Ground-state bootstrap of a pair of double wells

On the whole of ℝ², with ħ = 1, H = ½(p_x² + p_y²) + V and
  V = −(x² + y²) + 0.25(x⁴ + y⁴) + (x² − y²)².
Bound the ground energy E₀ on both sides.

Bounds, including derived ones, are rounded outwards (lower ones down, upper ones up). Widths and growth factors come from the printed numbers, and keep two significant digits.

Expanded, V = 1.25x⁴ − 2x²y² + 1.25y⁴ − x² − y². The ground state is invariant under y → −y, x → −x and (x, y) → (y, x). The partial derivatives of V are
  V_x = 5x³ − 4xy² − 2x
  V_y = −4x²y + 5y³ − 2y
Stationarity, ⟨[H, O]⟩ = 0, gives
  O = xp_x: ⟨p_x²⟩ = 5⟨x⁴⟩ − 4⟨x²y²⟩ − 2⟨x²⟩
So E₀ = ⟨ε⟩, with ε = 3.75x⁴ − 6x²y² + 3.75y⁴ − 2x² − 2y².

Every state has ⟨O†O⟩ ≥ 0, and the ground state also has ⟨O†[H, O]⟩ ≥ 0, as O cannot lower its energy. For O = ∂_x + W, with a polynomial W, these are ⟨P⟩ ≥ 0 and ⟨N⟩ ≥ 0, where
  P = xV_x + W² − W_x, N = ½V_xx − 2WV_x + 0.5|∇W|², and likewise in the other variables.

From below:
  O = ∂_x + 0.2x: P₁ = 5x⁴ − 4x²y² − 1.96x² − 0.2
  O = ∂_y + 0.2y: P₂ = −4x²y² + 5y⁴ − 1.96y² − 0.2
  ε − 0.5P₁ − 0.5P₂ = 1.25x⁴ − 2x²y² + 1.25y⁴ − 1.02x² − 1.02y² + 0.2
This equals −2 + vᵀGv, where the positive pivots of G's Gaussian elimination show that it is a sum of squares:
  v = (y², x², 1), G = [1.25, −1, −0.51; −1, 1.25, −0.51; −0.51, −0.51, 2.2], pivots ≈ 1.3, 0.45, 0.12
Hence E₀ ≥ −2.

From above:
  O = ∂_x + 4.1x: N₃ = −41x⁴ + 32.8x²y² + 23.9x² − 2y² + 7.405
  O = ∂_y + 4.1y: N₄ = 32.8x²y² − 41y⁴ − 2x² + 23.9y² + 7.405
  −ε − 0.092N₃ − 0.092N₄ = 0.022x⁴ − 0.0352x²y² + 0.022y⁴ − 0.0148x² − 0.0148y² − 1.36252
This equals −1.42 + vᵀGv:
  v = (y², x², 1), G = [0.022, −0.0176, −0.0074; −0.0176, 0.022, −0.0074; −0.0074, −0.0074, 0.05748], pivots ≈ 0.022, 0.0079, 0.033
Hence E₀ ≤ 1.42.

From below:
  O = ∂_x + 0.19x + 0.75x³ − 0.7xy²: P₅ = 0.5625x⁶ − 1.05x⁴y² + 0.49x²y⁴ + 5.285x⁴ − 4.266x²y² − 4.2139x² + 0.7y² − 0.19
  O = ∂_x − 0.24x + 0.83x³ − 0.54xy²: N₆ = −8.3x⁶ + 12.04x⁴y² − 4.32x²y⁴ + 8.82005x⁴ − 4.8414x²y² + 0.1458y⁴ + 5.9424x² − 1.8704y² − 0.9712
  O = ∂_y + 0.19y − 0.7x²y + 0.75y³: P₇ = 0.49x⁴y² − 1.05x²y⁴ + 0.5625y⁶ − 4.266x²y² + 5.285y⁴ + 0.7x² − 4.2139y² − 0.19
  O = ∂_y − 0.24y − 0.54x²y + 0.83y³: N₈ = −4.32x⁴y² + 12.04x²y⁴ − 8.3y⁶ + 0.1458x⁴ − 4.8414x²y² + 8.82005y⁴ − 1.8704x² + 5.9424y² − 0.9712
  ε − 0.64P₅ − 0.044N₆ − 0.64P₇ − 0.044N₈ = 0.0052x⁶ + 0.01872x⁴y² + 0.01872x²y⁴ + 0.0052y⁶ − 0.0268974x⁴ − 0.1134768x²y² − 0.0268974y⁴ + 0.069728x² + 0.069728y² + 0.3286656
This equals 0.31 + Σ vᵀGv:
  v = (x², 1), G = [0.0043026, −0.007486; −0.007486, 0.0186656], pivots ≈ 0.0043, 0.0056
  v = (xy², x³, x), G = [0.01416, 0.00346, −0.0314384; 0.00346, 0.0052, −0.0156; −0.0314384, −0.0156, 0.0847], pivots ≈ 0.014, 0.0044, 5.0×10⁻⁴
  v = (y³, x²y, y), G = [0.0052, 0.00228, −0.0134487; 0.00228, 0.0118, −0.0253; −0.0134487, −0.0253, 0.069728], pivots ≈ 0.0052, 0.011, 8.7×10⁻⁵
Hence E₀ ≥ 0.31.

Give weight 1 to x and y and weight 2 to each momentum. Both conditions, for all O up to a total weight, and stationarity, for products of two such O, form a semidefinite program in the moments. Its least and greatest ⟨H⟩ bound E₀, and its duals are checked exactly. The width between the bounds is relative to the zero-point energy, E₀ − min V ≈ 2.46.

constraints | free moments | lower | upper | width | seconds
⟨V⟩ with position moments only | 3 | −2.0001 | none | — | 0.02
weight 2, without ⟨O†[H, O]⟩ ≥ 0 | 3 | −1.88 | none | — | 0.02
weight 2 (8 operators) | 3 | −1.88 | 1.37 | 1.3 | 0.05
weight 3 (16 operators) | 6 | 0.378 | 1.11 | 0.30 | 0.09
weight 4 (30 operators) | 10 | 0.4521 | 0.76 | 0.13 | 0.1
weight 5 (50 operators) | 15 | 0.45919 | 0.4668 | 0.0031 | 0.2
weight 6 (80 operators) | 21 | 0.459710 | 0.45985 | 5.7×10⁻⁵ | 0.6
weight 7 (120 operators) | 29 | 0.45973290 | 0.4597345 | 6.5×10⁻⁷ | 1
weight 8 (175 operators) | 38 | 0.45973326 | 0.45973329 | 1.2×10⁻⁸ | 4

Trial states give E₀ ≤ 0.540 (Hartree product) and E₀ ≤ 0.45973328 (44 oscillator states a variable). The bootstrap's upper bound passes the first at weight 5.

With constraints left out at weight 5, each bound's distance from the opposite end of the best interval, [0.45973326, 0.45973328], grows by the factor in brackets:

restriction | lower | upper
momenta appear in no product | 0.34 (×220) | 1.37 (×130)
no product of two momenta | 0.4544 (×9.8) | 0.74 (×40)
no O above weight 2 mixes variables | 0.412 (×88) | 1.08 (×88)
⟨O†[H, O]⟩ ≥ 0 only to weight 4, stationarity kept | 0.4521 (×14) | 0.76 (×42)
⟨O†O⟩ only to weight 4 | 0.4583 (×2.6) | 0.518 (×8.2)

The same constraints bound other means. The further columns are uncertified.

mean of | certified at weight 5 | a loose optimum at weight 2, without ⟨O†[H, O]⟩ ≥ 0 | Hartree product state
x² | [0.5500, 0.5539] | 2.06 | 0.46
x²y² | [0.4398, 0.4466] | 4.24 | 0.21
x⁴ | [0.7068, 0.7146] | 4.24 | 0.48
p_x² | [0.6734, 0.6797] | 0.12 | 0.66

The covariance of x² and y² is in [0.132, 0.145], so they are correlated. O = x − 0.12x³ + 0.15xy² has zero mean, ⟨O[H, O]⟩ ≤ 0.4344 and ⟨O²⟩ ≥ 0.5214, so E₁ − E₀ ≤ 0.834 (diagonalization gives 0.815). The harmonic approximation min V + ½Σω, with min V ≈ −2 and ω ≈ 2, 6, gives 2, which is provably too high.